A lower bound worked in full for the maleimide radical anion (C₄H₃NO₂⁻) with C1–O1 at 2.1 Å, (3e, 3o)

The model geometry is planar C2v, with these bond lengths in Å: C1–O1, C4–O2 1.25; C1–C2, C3–C4 1.42; C1–N, C4–N 1.39; C2–C3 1.38; C2–H1, C3–H2 1.08; N–H3 1.01. Angles: C4–N–C1 112°, O1–C1–N 123°, H1–C2–C1 124°. From there C1–O1 is set to 2.1 Å, the pieces moving rigidly. H is the Coulomb Hamiltonian of 3 electrons in the 3 natural orbitals of a ²A″ CASSCF/6-31G solution, with 24 inner orbitals (20 a′, 4 a″) kept full.

Orbitals (Cs labels; main atomic weights):
1 (a′): σ(C1–O1); C1 2p 40%, O1 2p 37%
2 (a″): mixed π; C1 2p 34%, C3 2p 24%, O2 2p 13%
3 (a′): σ*(C1–O1); O1 2p 61%, C1 2p 22%

With E_pq = Σ_σ a†_pσ a_qσ, and leaving out the constant energy of the nuclei and inner orbitals, H = Σ h_pq E_pq + ½ Σ (pq|rs)(E_pq E_rs − δ_qr E_ps). The integrals below, rounded to whole millihartrees (mEh), define this finite model, whose lower bounds say nothing about the continuum. Those not related to them by permutation symmetry are zero.
h₁₁ = −970, h₂₂ = −634, h₃₃ = −689, h₁₃ = −137
(11|11) = 505, (22|22) = 320, (33|33) = 576, (11|22) = 264, (11|33) = 513, (22|33) = 246
(12|12) = 13, (13|13) = 197, (23|23) = 9
(11|13) = 32, (12|23) = 10, (13|22) = 77, (13|33) = −43

Enclose its lowest doublet energy E by a trial state and a certificate short enough to check.

Energy bounds are rounded outwards (lower ones down, upper ones up), and floors on eigenvalues and the certificate's constant are rounded down. Gaps come from the printed energies.

The determinant Φ with occupations |210⟩ has E₀ = 2h₁₁ + h₂₂ + (11|11) + 2(11|22) − (12|12) = −1554. These orthogonal functions have its spin:
E₃₁²Φ/2, with coupling to Φ (13|13) = 197, lies −2h₁₁ + 2h₃₃ − (11|11) + (33|33) − 2(11|22) + 2(22|33) + (12|12) − (23|23) = 601 above it
On Φ and these, H − E₀ has the lower triangle [0; 197, 601]. The coefficients 1, −0.3 give E ≤ −1554 − 64.11/1.09 ≤ −1612.81. Full CI, which is numerically exact, gives E ≤ −1614.286, so the correlation energy E₀ − E is 60.286 mEh.

On 3 electrons, H is a sum over pairs of K = (h + h′)/2 + v, where h and h′ act on the pair's two electrons and v is their repulsion. A doublet has on average 1.5 singlet and 1.5 triplet pairs. Each costs at least K's lowest eigenvalue for its spin (the D condition). The normalized pair 11 has 2×(−970)/2 + 505 = −465.0, and 12 has (−970 − 634)/2 + 264 ± 13. Here are K's blocks, as rounded lower triangles, each with a floor on its eigenvalues that was proved by exact elimination.
Singlet 11, 13, 22, 33: [−465.0; −51.6, −119.5; 13.0, 14.1, −314.0; 197.0, −157.7, 9.0, −113.0] ≥ −554.2
Singlet 12, 23: [−525.0; 18.5, −406.5] ≥ −527.9
Triplet 12, 23: [−551.0; 1.5, −424.5] ≥ −551.1
Triplet 13: −513.5
So E ≥ −1.5×554.2 − 1.5×551.1 ≥ −1658.0, a gap of 73% of the correlation energy.

Holes give the Q condition. The full shell has the Fock elements F₁₁ = −970 + 505 + 2×264 − 13 + 2×513 − 197 = 879, F₂₂ = −634 + 320 + 2×264 − 13 + 2×246 − 9 = 684, F₃₃ = −689 + 576 + 2×513 − 197 + 2×246 − 9 = 1199 and F₁₃ = −4, and the energy tr(h + F) = 469. Its 3 holes have −F for h and the same repulsion, and form 1.5 singlet and 1.5 triplet pairs.
Singlet 11, 13, 22, 33: [−374.0; 48.1, −329.0; 13.0, 14.1, −364.0; 197.0, −58.0, 9.0, −623.0] ≥ −744.8
Singlet 12, 23: [−504.5; 89.0, −686.5] ≥ −722.8
Triplet 12, 23: [−530.5; −69.0, −704.5] ≥ −728.6
Triplet 13: −723.0
So E ≥ 469 − 1.5×744.8 − 1.5×728.6 = −1741.1, a gap of 210%.

Subtracting squares first does better. Let γ_pq = ⟨E_pq⟩ and Γ_pq,rs = Σ_στ ⟨a†_pσ a†_qτ a_sτ a_rσ⟩ = Γ_qp,sr = Γ_rs,pq in a real state, so that ⟨H⟩ = Σ h_pq γ_pq + ½ Σ (pr|qs) Γ_pq,rs. ‖B‖² is ⟨B†B⟩ summed over any spin components, P†_pq = a†_p↑a†_q↓ + a†_q↑a†_p↓ (one term if p = q), and σ_pq = a†_p σ a_q with Pauli's matrices.
s₁ = ‖σ₁₃ − 0.3σ₃₁ − 0.12σ₃₃ − 0.1σ₂₂‖² = 0.27γ₁₁ + 0.03γ₂₂ + 3.0432γ₃₃ + 0.216γ₁₃ − 2.18Γ₁₃,₁₃ − 1.09Γ₁₃,₃₁ − 0.03Γ₂₂,₂₂ − 0.024Γ₂₃,₂₃ − 0.048Γ₂₃,₃₂ − 0.0432Γ₃₃,₃₃ + 1.8Γ₁₁,₃₃ + 0.28Γ₁₂,₂₃ + 0.14Γ₁₂,₃₂ + 0.504Γ₁₃,₃₃
s₂ = ‖P†₁₁ + 0.31P†₃₃ + 0.27P†₂₂‖² = 1.169 − γ₁₁ − 0.0729γ₂₂ − 0.0961γ₃₃ + 0.5Γ₁₁,₁₁ + 0.03645Γ₂₂,₂₂ + 0.04805Γ₃₃,₃₃ + 0.27Γ₁₁,₂₂ + 0.31Γ₁₁,₃₃ + 0.0837Γ₂₂,₃₃
s₃ = ‖P†₂₂ − 0.25P†₁₁ − 0.08P†₃₃‖² = 1.0689 − 0.0625γ₁₁ − γ₂₂ − 0.0064γ₃₃ + 0.03125Γ₁₁,₁₁ + 0.5Γ₂₂,₂₂ + 0.0032Γ₃₃,₃₃ − 0.25Γ₁₁,₂₂ + 0.02Γ₁₁,₃₃ − 0.08Γ₂₂,₃₃
s₄ = ‖σ₃₃ + 0.11σ₁₃ + 0.09σ₂₂ − 0.06σ₃₁‖² = 0.0108γ₁₁ + 0.0243γ₂₂ + 3.0363γ₃₃ − 0.36γ₁₃ − 0.0314Γ₁₃,₁₃ − 0.0157Γ₁₃,₃₁ − 0.0243Γ₂₂,₂₂ − 0.18Γ₂₃,₂₃ − 0.36Γ₂₃,₃₂ − 3Γ₃₃,₃₃ + 0.0396Γ₁₁,₃₃ − 0.018Γ₁₂,₂₃ − 0.009Γ₁₂,₃₂ − 0.3Γ₁₃,₃₃

In ⟨H⟩ − 70.4s₁ − 53.3s₂ − 13.7s₃ − 1.2s₄, these coefficients change:
constant: −1.169×53.3 − 1.0689×13.7 ≥ −76.96
γ₁₁: −970 − 0.27×70.4 + 53.3 + 0.0625×13.7 − 0.0108×1.2 ≈ −934.86
γ₂₂: −634 − 0.03×70.4 + 0.0729×53.3 + 13.7 − 0.0243×1.2 ≈ −618.56
γ₃₃: −689 − 3.0432×70.4 + 0.0961×53.3 + 0.0064×13.7 − 3.0363×1.2 ≈ −901.68
γ₁₃: −274 − 0.216×70.4 + 0.36×1.2 ≈ −288.77
Γ₁₁,₁₁: 252.5 − 0.5×53.3 − 0.03125×13.7 ≈ 225.42
Γ₁₃,₁₃: 513 + 2.18×70.4 + 0.0314×1.2 ≈ 666.51
Γ₁₃,₃₁: 197 + 1.09×70.4 + 0.0157×1.2 ≈ 273.75
Γ₂₂,₂₂: 160 + 0.03×70.4 − 0.03645×53.3 − 0.5×13.7 + 0.0243×1.2 ≈ 153.35
Γ₂₃,₂₃: 246 + 0.024×70.4 + 0.18×1.2 ≈ 247.91
Γ₂₃,₃₂: 9 + 0.048×70.4 + 0.36×1.2 ≈ 12.81
Γ₃₃,₃₃: 288 + 0.0432×70.4 − 0.04805×53.3 − 0.0032×13.7 + 3×1.2 ≈ 292.04
Γ₁₁,₂₂: 13 − 0.27×53.3 + 0.25×13.7 ≈ 2.03
Γ₁₁,₃₃: 197 − 1.8×70.4 − 0.31×53.3 − 0.02×13.7 − 0.0396×1.2 ≈ 53.44
Γ₁₂,₂₃: 20 − 0.28×70.4 + 0.018×1.2 ≈ 0.31
Γ₁₂,₃₂: 154 − 0.14×70.4 + 0.009×1.2 ≈ 144.15
Γ₁₃,₃₃: −86 − 0.504×70.4 + 0.3×1.2 ≈ −121.12
Γ₂₂,₃₃: 9 − 0.0837×53.3 + 0.08×13.7 ≈ 5.63
Sharing each, unrounded, among its equal moments gives new integrals, and a new K.
Singlet 11, 13, 22, 33: [−484.02; −56.84, 21.99; 2.03, 14.14, −311.86; 53.44, −187.74, 5.63, −317.60] ≥ −499.72
Singlet 12, 23: [−499.71; 0.04, −499.40] ≥ −499.72
Triplet 12, 23: [−525.71; 0.27, −525.02] ≥ −525.81
Triplet 13: at least −525.52
So E ≥ −76.96 − 1.5×499.72 − 1.5×525.81 ≥ −1615.26, a gap of 1.6%, and with the short trial state −1615.26 ≤ E ≤ −1612.81.

What each square buys, with the weights optimized afresh each time:
square | E ≥ with those up to it | E ≥ with all but it
s₁ | −1632.2 | −1640.5
s₂ | −1615.8 | −1625.6
s₃ | −1615.3 | −1615.8
s₄ | −1615.3 | −1615.3

A semidefinite program over all squares of aa, a†a† and a†a (DQG) certifies −1614.925 (a gap of 1.1%, in 0.02 s). Adding T1 and T2′, the sums of two squares of cubic operators whose three-electron terms cancel, gives −1614.287 (exact but for rounding).